An image state above a dielectric film in a pressing field

A film of thickness d = 20 and permittivity 3 lies on a substrate of permittivity 9, so v = 0.125/z + 0.09375Σ (−0.25)ⁿ⁻¹/(z + 20n) over n ≥ 1. In atomic units H = −½ d²/dz² + V on the continuum z > 0, with a hard wall at 0 and V = −v + 0.0002z. Enclose E, the lowest level.

Bounds are rounded outwards (lower ones down, upper ones up), and coefficients so as to raise the parabola. Gaps and percentages come from the printed numbers.

Near 0, v ≈ 0.125/z + 0.004184, and far out v ≈ 0.2/z − 1.2/z². Since V ≥ −0.2/z, the Coulomb level with no nodes, n = 1, gives E ≥ −0.2²/(2·1²) = −1/50. V is concave in z², so it lies below the parabola −0.0161 + 0.00003917z² that touches at z = 13. Its frequency is ω = √0.00007834, so E ≤ −0.0161 + 1.5ω ≤ −0.00282.

The positive function ψ = z (z + 64)^(9.6) exp(−0.275z) has
  Hψ/ψ = V − 0.0378125 + 0.125/z + 2.79/(z + 64) − 41.28/(z + 64)².
Interval arithmetic shows that this exceeds −0.0086 everywhere, so by Barta's theorem E does too.
Some values, each from the unrounded v:
z | z·v | V | parabola | Hψ/ψ
0.3 | 0.126 | −0.421 | −0.0161 | −0.00847
1 | 0.129 | −0.129 | −0.0161 | −0.00843
3 | 0.136 | −0.0447 | −0.0157 | −0.00838
5 | 0.142 | −0.0273 | −0.0151 | −0.00835
8 | 0.148 | −0.0170 | −0.0136 | −0.00836
10 | 0.152 | −0.0132 | −0.0122 | −0.00837
20 | 0.165 | −0.00426 | −4.32e-4 | −0.00846
30 | 0.173 | 2.39e-4 | 0.0192 | −0.00840
50 | 0.181 | 0.00638 | 0.0818 | −0.00764

Temple's E ≥ ⟨H⟩ − variance/(ρ − ⟨H⟩) needs a floor ρ under all but one level. Counting nodes in a staircase below V gives ρ = 0.0028. The trial φ = z (1 + 0.055z)exp(−0.18z) has Hφ = z (−0.003275 − 0.000891z)exp(−0.18z) + (V + 0.125/z)φ, so ⟨H⟩ ≈ 0.01032 − 0.02074 + 0.00204 = −0.00838, the first term being kinetic, with variance 8.23e-8. Subtracting 8.23e-8/0.0112 gives E ≥ −0.00839.

Lehmann's and Ritz's bounds from z (1 + (α − 0.125)z)exp(−αz), with a geometric sequence of α chosen afresh in each row. The moments (uncertified) are Ritz's, and the variance is that of the mixture with the highest Temple bound. Gaps are relative to the last ⟨v⟩.
functions | first α | ratio | ⟨z⟩ | ⟨v⟩ | variance | lower | upper | gap/⟨v⟩ | seconds, given the α
1 | 0.18 | – | 10.2 | 0.0207 | 8.2e-8 | −0.0083887 | −0.0083812 | 3.6e-4 | 0.02
2 | 0.2 | 1.2 | 10.0 | 0.0209 | 2.0e-8 | −0.0083871 | −0.0083858 | 6.2e-5 | 0.02
3 | 0.15 | 1.2 | 10.1 | 0.0209 | 8.0e-10 | −0.008386153 | −0.008386091 | 3.0e-6 | 0.02
5 | 0.1 | 1.2 | 10.1 | 0.0209 | 2.5e-10 | −0.0083861302 | −0.0083861210 | 4.4e-7 | 0.03

So −0.0083861302 ≤ E ≤ −0.0083861210. Half of the variance comes from z < 25 with one function, and from z < 25 with 5. Relative to ⟨v⟩, the earlier lower bounds fall short of the best upper one by 56% (Coulomb) and 1.0% (Barta).

Some low levels:
level | parabola | lower | upper
1 | −0.00282 | −0.008387 | −0.008386
2 | 0.006938 | 0.002989 | 0.002990
3 | 0.012409 | 0.008779 | 0.008780
4 | 0.01676 | 0.013199 | 0.013201